Weighted clusters for the spin-1/2 ring-exchange model on the square-octagon lattice with centred octagons, J = (0.6, 0.8, 1), K = 1

Spins 1/2 sit on the infinite square-octagon lattice with centred octagons. Its 2D cell has five sites (A, B1 to B4), and B4(1,0) is B4 shifted by (1,0) cells. Each cell's 14 bonds form three symmetry classes:
class 1, J₁ = 0.6: B1–B2, B1–B4(1,0), B2–B3(0,1), B3–B4(1,−1) (making squares)
class 2, J₂ = 0.8: B1–B3, B2–B4 (making dimers)
class 3, J₃ = 1: A–B1, A–B1(−1,0), A–B2, A–B2(0,−1), A–B3, A–B3(−1,0), A–B4, A–B4(0,−1) (spokes, making a connected net)
H = Σ J Sᵢ·Sⱼ + K Σ R counts each bond once, with K = 1 and ħ = 1. Each cell has a term R on the ring B1–B2–B3(0,1)–B4(1,0). It is the cyclic permutation of the four spins plus its inverse. Bound the ground-state energy per site, e.

Bounds are rounded outwards (lower ones down, upper ones up). Unless stated otherwise, gaps and percentages come from the printed numbers.

Let c₁, c₂, c₃ be the means of ⟨S·S⟩ over each class and r that of ⟨R⟩ over the rings. Then e = 0.48 c₁ + 0.32 c₂ + 1.6 c₃ + 0.2 r. One bond has S·S = −3/4, 1/4 at total spin 0, 1, with levels −0.45, 0.15 in class 1; −0.6, 0.2 in class 2; −0.75, 0.25 in class 3. R lies between −2 and 2. Term by term, e ≥ −(4/5) × 0.45 − (2/5) × 0.6 − (8/5) × 0.75 − (1/5) × 2 = −2.2000.

Any state bounds e from above. These repeat a unit along the given cell vectors, perhaps with commuting or disjoint gates on top, so that interval arithmetic can evaluate them on the infinite lattice.
optimized unit | repeated by | e ≤
20 unentangled spins | (2,0) (0,2) | −0.305 + 10⁻⁶
one 15-site cluster | (1,1) (1,−2) | −0.7390
one 15-site cluster joined by three 4-site gates | (1,1) (1,−2) | −0.7522

For Anderson's cluster bound, spread one cell's total couplings, 2.4 for c₁, 1.6 for c₂, 8 for c₃ and 1 for r, over the matching terms in a cluster, to make an operator W. Averaged over its symmetry copies, ⟨W⟩ = 5e in the ground state, so e ≥ λ/5 for its lowest eigenvalue λ. The weights can be tuned, and other terms added with weights that cancel over equivalent places, since neither changes that average. These are five of 38 clusters tried with tuned weights, each the best trade-off of bound and simplicity in its size range, except III, picked as a weaker contrast:
I, a triangle with six of its ten neighbours: A, B1, B2, B3, B4, B1(−1,0), B2(0,−1), B3(0,1), B4(1,0)
II, a triangle with eight of its ten neighbours: A, B1, B2, B3, B4, B1(−1,0), B2(0,−1), B3(−1,0), B4(0,−1), B3(0,1), B4(1,0)
III, a class-1 square with its eight neighbours: B1, B2, B3(0,1), B4(1,0), A, A(1,0), A(0,1), A(1,1), B3, B4, B1(0,1), B2(1,0)
IV, a triangle with eight of its nine neighbours and two further sites: A, B1, B3, B2, B2(0,−1), B4, B4(0,−1), B1(−1,0), B3(−1,0), B4(1,0), B4(1,−1), B1(0,−1), B3(0,1)
V, a triangle with its nine neighbours and two further sites: A, B1, B3, A(1,0), B2, B2(0,−1), B4, B4(0,−1), B1(−1,0), B3(−1,0), B4(1,0), B4(1,−1), B1(0,−1), B3(0,1)

The table has certified lower bounds on e, with the number of free weights in brackets. The gap is from a row's best bound to the best trial state's energy, relative to 0.8022, that state's depth below the infinite-temperature energy 0.05.
cluster | sites | bonds by class | equal weights | tuned weights | added pair terms | added four-site terms | gap | seconds
I | 9 | 6+2+6 | −0.8901 | −0.8387 (5) | −0.8267 (8) | −0.8211 (23) | 8.6% | 0.2
II | 11 | 7+4+8 | −0.8520 | −0.8147 (8) | −0.8006 (16) | −0.7936 (161) | 5.2% | 9
III | 12 | 4+4+16 | −0.9423 | −0.8325 (1) | none free | none free | 10% | 0.3
IV | 13 | 10+4+8 | −0.8459 | −0.7992 (9) | −0.7948 (27) | not run | 5.3% | 2
V | 14 | 10+4+12 | −0.8649 | −0.7975 (11) | −0.7895 (31) | not run | 4.6% | 4
On V, tuned weights close 60% of the gap from −0.8649 and added pair terms 7.1%. The 11 sites of II beat the 12 of III by 0.0389.

Number the sites of V from 1 to 14. Each row's terms share its weight evenly.
for | terms | equal weight | mean in a ground state of that W | tuned weight
c₁ | 2–5, 3–6 | 0.48 | −0.152 | 0.46
c₁ | 2–11, 3–12 | 0.48 | −0.060 | 1.03
c₁ | 5–14, 6–13 | 0.48 | −0.423 | 0.97
c₁ | 7–9, 8–10 | 0.48 | −0.160 | 0.62
c₁ | 11–14, 12–13 | 0.48 | −0.301 | −0.68
c₂ | 2–3 | 0.4 | 0.117 | 0.96
c₂ | 5–7, 6–8 | 0.8 | 0.049 | 0.64
c₂ | 9–10 | 0.4 | −0.626 | 0
c₃ | 1–2, 1–3 | 4/3 | −0.228 | 2.41
c₃ | 1–5, 1–6 | 4/3 | −0.146 | 2.2
c₃ | 1–7, 1–8 | 4/3 | −0.347 | 1.54
c₃ | 1–9, 1–10 | 4/3 | −0.049 | 1.27
c₃ | 2–4, 3–4 | 4/3 | −0.278 | 0.45
c₃ | 4–11, 4–12 | 4/3 | −0.271 | 0.13
r | 2–5–14–11, 13–6–3–12 | 1 | −1.875 | 1
Equal weights let c₃ be −0.347 on 1–7 but −0.049 on the equivalent 1–9. Tuning gives these two terms the weights 0.77 and 0.64, and both means become −0.181 in a mixture of the tuned W's lowest states. For total Sᶻ = 0, 1, 2, 3, 4, W's lowest levels are −3.9879, −3.9879, −3.9879, −3.9731, −3.8206, and no other sector goes below the least of them. With these rounded weights, interval Cholesky factorization proves W ≥ −3.9880, so e ≥ −0.7976. The table's −0.7975 comes from a separate certificate, with the weights tuned to seven decimals.

That optimum still tells apart operators that the lattice makes equivalent. Added terms equalize the sets (a), (b) and (c) in turn, each the best of up to four tried, using eleven of the 20 further free weights.
set | added terms | mean just before its turn | weight
(a) | S·S on 1–11, 1–12 | −0.103 | 0.31
(a) | S·S on 1–13, 1–14 | −0.103 | 0.24
(a) | S·S on 4–5, 4–6 | −0.154 | −0.22
(a) | S·S on 4–13, 4–14 | −0.175 | −0.33
(b) | S·S on 2–6, 3–5 | 0.085 | 0.09
(b) | S·S on 2–7, 3–8 | 0.056 | −0.08
(b) | S·S on 2–12, 3–11 | 0.085 | 0.04
(b) | S·S on 5–9, 6–10 | 0.106 | 0.21
(b) | S·S on 7–10, 8–9 | 0.056 | −0.05
(b) | S·S on 7–14, 8–13 | 0.032 | −0.21
(c) | S·S on 2–9, 3–10 | 0.057 | 0.04
(c) | S·S on 5–6 | 0.053 | 0.03
(c) | S·S on 7–8 | −0.032 | −0.07
(c) | S·S on 11–12 | 0.053 | 0
The 15 earlier weights are now 0.6, 0.77, 0.42, 0.77, −0.16, 0.86, 0.72, 0.02, 2.11, 1.93, 1.63, 1.55, 0.51, 0.27, 1. With this rounding, W ≥ −3.9557, so e ≥ −0.7912, a gain of 0.0064. With unrounded weights, the three steps bring 58%, 34% and 9% of the gain (101% in all, owing to rounding). The table's −0.7895 comes from a separate certificate, with all 31 free weights tuned to seven decimals.

The best lower bound is the table's entry for V with added pair terms, whose certificate isn't printed. So −0.7895 ≤ e ≤ −0.7522, which is 0.4472 to 0.4845 below the unentangled state's −0.305. Diagonalizing 20 sites with periods (2,0) (0,2) gives an uncertified −0.7753.
uncertified mean | optimum of cluster V | best trial state | difference × coefficient in e
c₁ | −0.2412 | −0.2443 | −0.0015
c₂ | −0.0038 | 0.0444 | 0.0154
c₃ | −0.1798 | −0.1624 | 0.0278
r | −1.9244 | −1.9472 | −0.0046
The last column adds up to 0.0371, which differs from cluster V's gap of 0.0373 owing to rounding.

Retuning cluster IV, without added terms, at other values of K gives these bounds, beside its uncertified means:
K | e ≥ | c₁ | c₂ | c₃ | r
0.25 | −0.5273 | −0.22 | −0.19 | −0.18 | −1.56
0.5 | −0.6123 | −0.23 | −0.12 | −0.18 | −1.79
0.75 | −0.7043 | −0.24 | −0.07 | −0.18 | −1.88
1.25 | −0.8955 | −0.24 | −0.02 | −0.18 | −1.94
1.5 | −0.9927 | −0.24 | −0.01 | −0.18 | −1.95
2 | −1.1887 | −0.25 | 0.01 | −0.18 | −1.97
Used as a trial state at another K, the original ground state has energy e + (0.2 r)(K − 1), which can't be below that row's bound. Since e ≤ −0.7522, K = 0.25 gives r ≤ (−0.5273 + 0.7522)/(−0.15) ≤ −1.499.